Is there a gap in a four-state chain with the moves 02 ↔ 11 ↔ 20, 03 ↔ 12 and 23 ↔ 32?

Each site of an infinite chain has the states |0⟩, |1⟩, |2⟩, |3⟩, and H = Σhᵢ, where hᵢ acts on 2 consecutive sites as P₁ + P₂ + P₃ + P₄, with orthogonal projectors on
P₁: |02⟩ − |11⟩ − |20⟩
P₂: 2|03⟩ − |12⟩
P₃: |23⟩ − 2|32⟩
P₄: the span of |01⟩, |22⟩, |30⟩
Bound Δ, the infimum of the positive spectrum over all finite defects and domain walls between zero-energy states.

All bounds are rounded outwards (lower ones down, upper ones up).

The moves conserve the count N(1) + 2N(2) + 3N(3). Up to period 3, the repeating patterns on which no term acts are 0, 3, 13 and 133.

On 3 sites, h₁+h₂ splits the strings on which it acts into connected classes. Those with the lowest nonzero levels are:
021 030 102 111 120 201: [[5,0,0,−5,0,−5], [0,27,0,0,−6,0], [0,0,5,−5,−5,0], [−5,0,−5,10,5,5], [0,−6,−5,5,8,0], [−5,0,0,5,0,20]]/15, characteristic polynomial x(x − 1)(45x⁴ − 180x³ + 211x² − 62x + 3), eigenvalues 0, 0.0600, 0.346, 1, 1.65, …
022 103 112 202 211 220: [[20,0,−5,−5,0,0], [0,12,−6,0,0,0], [−5,−6,8,5,0,0], [−5,0,5,10,−5,−5], [0,0,0,−5,5,5], [0,0,0,−5,5,20]]/15, characteristic polynomial x(x − 1)(45x⁴ − 180x³ + 232x² − 104x + 13), eigenvalues 0, 0.204, 0.541, 1, 1.46, …
023 032 113 122 203 212: [[8,−6,−5,0,−5,0], [−6,24,0,−6,0,0], [−5,0,5,0,5,0], [0,−6,0,18,0,0], [−5,0,5,0,17,−6], [0,0,0,0,−6,3]]/15, characteristic polynomial x(x − 1)(375x⁴ − 1500x³ + 1810x² − 620x + 24), eigenvalues 0, 0.0442, 0.490, 1, 1.51, …
230 302 311 320: [[18,0,0,−6], [0,20,−5,−5], [0,−5,5,5], [−6,−5,5,17]]/15, characteristic polynomial 15x⁴ − 60x³ + 78x² − 36x + 4, eigenvalues 0.160, 0.693, 1.31, 1.84
303 312: [[9,−2], [−2,1]]/5, characteristic polynomial 5x² − 10x + 1, eigenvalues (5 − 2√5)/5, (5 + 2√5)/5

Lower bounds. Let εₘ be the least nonzero level of m consecutive terms with open ends. Terms more than 1 apart commute, so their products are ≥ 0, and ‖h‖ ≤ 1. Squaring the block and adding its translates, as Knabe did, then gives Δ ≥ (mεₘ − 1)/(m − 1), which no length below makes positive. A semidefinite program also looks for a γ for which H² − γH splits into positive m-term pieces and positive distant products, so Δ ≥ γ.
m | largest matrix | εₘ ≥ | in the class of | unknowns in the program | γ | seconds
2 | 6 | 0.0442 | 023 | 6 | fails (≈ −0.82) | 0.03
3 | 28 | 0.0147 | 0213 | 91 | fails (≈ −0.19) | 0.1
4 | 85 | 0.0105 | 00022 | – | not run | 0.08

Upper bounds. H maps a finite defect in such patterns only to other shapes and positions of it, and any positive level among these is at least Δ (z is the Bloch phase per step, tried at ±1). A search of hundreds of defects for low levels gave these examples:
- …000 31 000… and …000 121 000… form a closed class, which stays in place. On it 5H = [[4,−2], [−2,6]]. Here the lowest level is (5 − √5)/5 ≤ 0.5528.
- …333 2 333… only hops, in steps of 1. On it 5H = 5 − 2z − 2z⁻¹. At z = 1 this is 1/5.
- …000 2 000… and …000 11 000… form a closed class, which travels in steps of 1. On it 3H = [[2−z−z⁻¹,−1+z⁻¹], [−1+z,4]]. Its rank is 1 at z = 1, with null vector (1, 0), but 2 at z = −1. So a band rises continuously from zero, as about 0.25 times the squared change in wave number.

Hence Δ = 0, and no block of any length could give a positive bound.